An electron in an orthorhombic nanocrystal with 16 facets

In nm, the crystal is cut out by x + y ≤ 7, x + z ≤ 5 and x + y + z ≤ 8, with their images under all sign changes. Bound the lowest eigenvalue λ of the continuum −∇² with hard walls, and the confinement energy 38.1λ/m meV for an effective mass of m = 0.13 electron masses.

Bounds are rounded outwards (lower ones down, upper ones up). Gaps, percentages and energies in meV come from the printed bounds.

facet | copies | corners | area | distance from (0, 0, 0) | copies×area/distance
x + y = 7 | 4 | (4, 3, −1), (0, 7, −1), (0, 7, 1), (4, 3, 1), (5, 2, 0) | 9√2 | 7√2/2 | 72/7
x + z = 5 | 4 | (4, −3, 1), (5, −2, 0), (5, 2, 0), (4, 3, 1), (0, 3, 5), (0, −3, 5) | 29√2 | 5√2/2 | 232/5
x + y + z = 8 | 8 | (4, 3, 1), (0, 7, 1), (0, 3, 5) | 8√3 | 8√3/3 | 24

The volume is 84 + 580/3 + 512/3 = 448, and a ball of that volume has a lower level (Faber–Krahn), so λ ≥ 0.4380. A trial state that is constant on scaled copies of the surface gives λ ≤ π²Σ(area/distance)/(3×volume) ≈ π²×80.686/(3×448.00), at most 0.5926.

The section at height z or −z has the area S = 90 − 8z − 2z² for 0 ≤ z ≤ 1 and 110 − 32z + 2z² for 1 ≤ z ≤ 5. By Faber–Krahn in the plane it costs at least V = (2.4048255…)²π/S, so the lowest level of −f″ + Vf is a lower bound. With each slab's least V, integrate −f″ + Vf = 0.391f downwards from f(5) = 0:

down to z | largest S | V ≥ | −f′/f
4.75 | 3.125 | 5.81 | 4.44
4.5 | 6.500 | 2.79 | 2.44
4.25 | 10.13 | 1.79 | 1.74
4 | 14.00 | 1.29 | 1.38
3.75 | 18.13 | 1.00 | 1.14
3.5 | 22.50 | 0.807 | 0.969
3.25 | 27.13 | 0.669 | 0.836
3 | 32.00 | 0.567 | 0.728
2.75 | 37.13 | 0.489 | 0.637
2.5 | 42.50 | 0.427 | 0.557
2.25 | 48.13 | 0.377 | 0.486
2 | 54.00 | 0.336 | 0.421
1.75 | 60.13 | 0.302 | 0.361
1.5 | 66.50 | 0.273 | 0.304
1.25 | 73.13 | 0.248 | 0.249
1 | 80.00 | 0.227 | 0.196
0.75 | 82.88 | 0.219 | 0.145
0.5 | 85.50 | 0.212 | 0.097
0.25 | 87.88 | 0.206 | 0.049
0 | 90.00 | 0.201 | 0.0015

With no node and f still growing at the middle, λ ≥ 0.391. Among states even under x → −x, y → −y and z → −z, Liu's Crouzeix–Raviart bound (10243 faces) puts the first two levels above 0.476 and 1.1. Given the second, Lehmann–Goerisch turns each Ritz upper bound into a lower one, here with polynomials on 66 tetrahedra:

degree | functions | lower | upper | gap/upper | time
2 | 93 | 0.4979 | 0.5070 | 1.8% | 20 ms
3 | 306 | 0.50177 | 0.50212 | 0.070% | 50 ms
4 | 718 | 0.501914 | 0.501977 | 0.013% | 0.1 s
6 | 2403 | 0.5019437 | 0.5019528 | 0.0018% | 0.6 s

With 0.5019437 ≤ λ ≤ 0.5019528, the energy is 147.108 to 147.111 meV, of which Faber–Krahn proves 87% and the slices 78%. The lowest level that is odd under x → −x lies in [1.12327, 1.12359], by the same method, so it is 182.09 to 182.20 meV higher. The lowest level that is odd under y → −y lies in [0.80484, 0.80506], by the same method, so it is 88.769 to 88.837 meV higher. The lowest level that is odd under z → −z lies in [1.11244, 1.11268], by the same method, so it is 178.91 to 179.00 meV higher.